Glauber dynamics of the Ising model with mixed couplings in a field on the stack of honeycomb layers

Every site of the stack of honeycomb layers (each site has 3 in-plane bonds and 2 interlayer bonds) has a spin + or −. A configuration's weight has a factor 1/2 per in-plane bond with equal spins, 10/9 per interlayer bond with equal spins and 2 per +. At rate 1 each site is redrawn given the rest. Bound the generator's least nonzero decay rate Δ, for all large periodic systems whose sides are multiples of 6 cells.

All bounds and ranges are rounded outwards (lower limits down, upper ones up). The percentage width comes from the printed bounds.

Dobrushin's bound. A one-site difference between two coupled copies heals at rate 1. It spreads to a neighbour no faster than its influence, the total variation by which it changes that neighbour's law. So Δ ≥ 1 − Σ influence. Throughout, outside neighbours are treated as independent, even if shared or adjacent, which only adds cases. A site's law, as one neighbour (the partner) changes, with one row for each value of its odds:
other neighbours | odds +:− without the partner | P(+) if the partner is +, − | influence (decimals rounded up)
in-plane bond (largest only):
in-plane ++, interlayer ++ | 50:81 | 25/106, 100/181 | 0.3167
in-plane ++, interlayer +− | 1:2 | 1/5, 1/2 | 3/10
in-plane ++, interlayer −− | 81:200 | 81/481, 81/181 | 0.2792
in-plane +−, interlayer ++ | 200:81 | 100/181, 400/481 | 0.2792
in-plane +−, interlayer +− | 2:1 | 1/2, 4/5 | 3/10
in-plane +−, interlayer −− | 81:50 | 81/181, 81/106 | 0.3167
in-plane −−, interlayer +− | 8:1 | 4/5, 16/17 | 12/85
in-plane −−, interlayer −− | 162:25 | 81/106, 324/349 | 0.1643
interlayer bond:
in-plane +++, interlayer + | 5:18 | 25/106, 1/5 | 19/530
in-plane +++, interlayer − | 9:40 | 1/5, 81/481 | 76/2405
in-plane ++−, interlayer + | 10:9 | 100/181, 1/2 | 19/362
in-plane ++−, interlayer − | 9:10 | 1/2, 81/181 | 19/362
in-plane +−−, interlayer + | 40:9 | 400/481, 4/5 | 76/2405
in-plane +−−, interlayer − | 18:5 | 4/5, 81/106 | 19/530
in-plane −−−, interlayer + | 160:9 | 1600/1681, 16/17 | 304/28577
in-plane −−−, interlayer − | 72:5 | 16/17, 324/349 | 76/5933
With the largest influences rounded up, 1 − (3·0.3167 + 2·19/362) is about −0.055, so it fails.

Pairs. Minus the generator is a sum H of projectors hₓ = 1 − (conditional average over site x), which commute unless adjacent, so H² ≥ H + Σ{h,h′} over bonds. Also {h,h′} ≥ −c(h + h′), with c the two sites' maximal correlation given the rest. The largest distinct values:
bond | their odds without each other | joint weights | c²
in-plane | 50:81, 50:81 | [[2500,8100], [8100,6561]] | 0.10026
interlayer | 10:9, 10:9 | [[100,81], [81,81]] | 1539²/(181·162·181·162) = 361/131044
So the largest c on each bond equals the largest influence, and this gains nothing on Dobrushin.

The coefficient of h may depend on the other sites, which h leaves alone. An exact check shows {h,h′} + ah + a′h′ ≥ 0 with these a, listed by the site's odds without its partner, for partner +, −:
interlayer bond: 5:18 → 0.045, 0.034; 9:40 → 0.04, 0.03; 10:9 → 0.06, 0.045; 9:10 → 0.06, 0.047; 40:9 → 0.035, 0.025; 18:5 → 0.038, 0.03; 160:9 → 0.012, 0.009; 72:5 → 0.014, 0.011
in-plane bond: 50:81 → 0.286, 0.333; 81:200 → 0.296, 0.275; 200:81 → 0.248, 0.385; 81:50 → 0.29, 0.369; 800:81 → 0.11, 0.308; 162:25 → 0.151, 0.309; 1:2 → 0.292, 0.304; 2:1 → 0.27, 0.378; 8:1 → 0.129, 0.309
Over its bonds, a site's a add up, for example, to 0.034 + 0.04 + 3·0.292 = 0.95 amid in-plane +++, interlayer +−; 2·0.06 + 0.333 + 2·0.248 = 0.949 amid in-plane ++−, interlayer ++; 0.045 + 0.06 + 0.304 + 2·0.27 = 0.949 amid in-plane ++−, interlayer +−; 2·0.047 + 0.275 + 2·0.29 = 0.949 amid in-plane ++−, interlayer −−; 2·0.035 + 2·0.385 + 0.11 = 0.95 amid in-plane +−−, interlayer ++; 0.025 + 0.038 + 2·0.378 + 0.129 = 0.948 amid in-plane +−−, interlayer +−; 2·0.03 + 2·0.369 + 0.151 = 0.949 amid in-plane +−−, interlayer −−. The largest possible sum is 0.95, so Δ ≥ 0.05.

Clusters. A semidefinite program shares the products in H² among the bonds and the connected sets of k sites, so that each set's Σb{h,h′} + Σah is ≥ 0 for every boundary. Then Δ ≥ 1 − Σa, summed over the sets that contain a site.
k | shapes | boundary cases | Δ ≥ (each a constant) | Δ ≥ (each a depends on the neighbours) | unknowns in the latter | seconds
2 | 2 | 81 | fails (≈ −0.055) | 0.0539 | 34 | 0.06
3 | 3 | 927 | fails (≈ −0.025) | 0.0817 | 163 | 2
Without the positive products of non-neighbours, k = 3 gives 0.0696.

Upper bound. Δ ≤ ⟨H²⟩/⟨H⟩ for any test function. Take Σεₓuₓ, with u = 1, −1 on +, − and ε changing sign across in-plane bonds only. With dₓ = hₓuₓ, the ratio is 1 + 2Σ_bonds Re(ε*ε′)⟨dd′⟩/Σ_sites |ε|²⟨d²⟩. Each average lies between its extremes over all boundary conditions of a surrounding patch:
patch | ⟨d²⟩ | ⟨dd′⟩ in-plane | ⟨dd′⟩ interlayer | Δ ≤
10 sites (0.02 s) | 0.439 to 0.839 | 0.117 to 0.251 | −0.0374 to −0.0106 | 0.557
14 sites (0.03 s) | 0.471 to 0.819 | 0.122 to 0.246 | −0.0368 to −0.0111 | 0.527
20 sites (0.6 s) | 0.51 to 0.782 | 0.129 to 0.237 | −0.0354 to −0.0125 | 0.474
Per cell, the last is 1 + (−6·0.129 − 4·0.0125)/(2·0.782). So 0.0817 ≤ Δ ≤ 0.474, a width of 83% of the upper bound.